Torsional levels of dichloromethanol

Let φ be the H–C–O–H dihedral angle of dichloromethanol (SMILES OC(Cl)Cl). In cm⁻¹, on 2π-periodic functions,

H = −F d²/dφ² + V, F = 21, V = 948 + 509 cos φ − 205 cos 2φ + 246 cos 3φ + 12 cos 4φ.

V was fitted to MP2/def2-TZVPP energies along a relaxed scan (rms error 4 cm⁻¹), and F to the inverse reduced moment of inertia; the rounded numbers define H. Let E₀ < E₁ < … be the levels whose states are even in φ. Bound the ground level E₀ and the spacings above it, and find what they prove about the shape of dichloromethanol. All claims are about this model, not about experiment.

Bounds, including derived ones, the tabulated min U and any figure marked "at least", are rounded outwards (lower ones down, upper ones up). Percentages come from the printed numbers.

Between 0° and 180°, V peaks at 0° (1510.0) and 99° (1184.7). The well at 62° has V = 1052.40 and V″ = 1593.5, so its harmonic quantum is √(2·21·1593.5) = 258.70 and its harmonic ground level 1181.75. The well at 180° has V = 0.00 and V″ = 3351.0, so its harmonic quantum is √(2·21·3351.0) = 375.16 and its harmonic ground level 187.58.

For any S(φ), Barta's inequality with exp S gives E₀ ≥ min U, where U = V − 21(S″ + S′²). A cosine series S makes U a polynomial in cos φ, whose minimum is checked by Sturm's theorem.

S = −6.8 cos φ gives U ≈ 462.5 + 366.2 cos φ + 280.5 cos 2φ + 246.0 cos 3φ + 12.0 cos 4φ, with the minima 145.3 at 77° and 142.8 at 180°.

S = −6.6378 cos φ + 0.4732 cos 2φ gives a U with the minima 179.1124 at 111° and 179.0959 at 167°.

S = −6.445251 cos φ + 0.5622426 cos 2φ + 0.018017 cos 3φ gives a U with the minima 179.17302 at 147° and 179.17302 at 170°.

cosines in S | best min U found | distance to the upper bound 179.174567, relative to the zero-point energy 179 | time
1 | 142.8 | 20% | 70 ms
2 | 179.095 | 0.044% | 100 ms
3 | 179.1730 | 0.00088% | 200 ms
4 | 179.17429 | 0.00015% | 200 ms

Excited levels need another argument. Keep cos mφ for m ≤ M. Within the omitted waves H ≥ 21m², and only the first 4 of them couple back, so a finite matrix bounds every level from below. That floor passes E₂ only from m ≈ √(1152/21) = 7.4. The upper ends are Ritz values, and the results after this table use M = 20. Rows that would repeat the one above are left out.

M | E₀ | E₂ | time
4 | [131, 204] | [715, 1165] | 6 ms
8 | [179.11, 179.30] | [1149.5, 1152.6] | 9 ms
12 | [179.174552, 179.174624] | [1151.5476, 1151.5501] | 10 ms
16 | [179.174566, 179.174567] | [1151.548222, 1151.548223] | 10 ms

In this table Barta's bound with 4 cosines is passed at M = 12. The lowest harmonic level, 187.58, is too high by at least 8.4.

With E₁ in [817.4750, 817.4751], the spacing E₁ − E₀ is 638.30 to 638.31. The same truncation works in the other sector, where the bounds are subtracted before rounding. Among sin mφ, the lowest level is 339.77 to 339.78 above E₀. E₀ is about 1005.5 below the lowest peak, at 99°.

Which levels belong to the well at 62°? A Ritz vector's residual, over the certified distance to the neighbouring levels, bounds the error in any probability (Davis–Kahan), here by 3×10⁻⁶. The weights from 0° to 99°, with its symmetric images, are:

level | energy | weight
E₀ | [179.174566, 179.174567] | ≤ 0.001
E₁ | [817.4750, 817.4751] | [0.001, 0.002]
E₂ | [1151.548222, 1151.548223] | [0.836, 0.837]

So E₂ is the first of these levels to lie mostly in that range, and it is below the well's rim, 1184.7. That conformer of dichloromethanol is 972.37 to 972.38 cm⁻¹ above the ground level. Against the well at 180°, the minima alone would say 1052.40, and the harmonic levels 994.17.

Gaps and ratios use the printed bounds unless stated. Intermediate decimals and uncertified values are each rounded from full precision.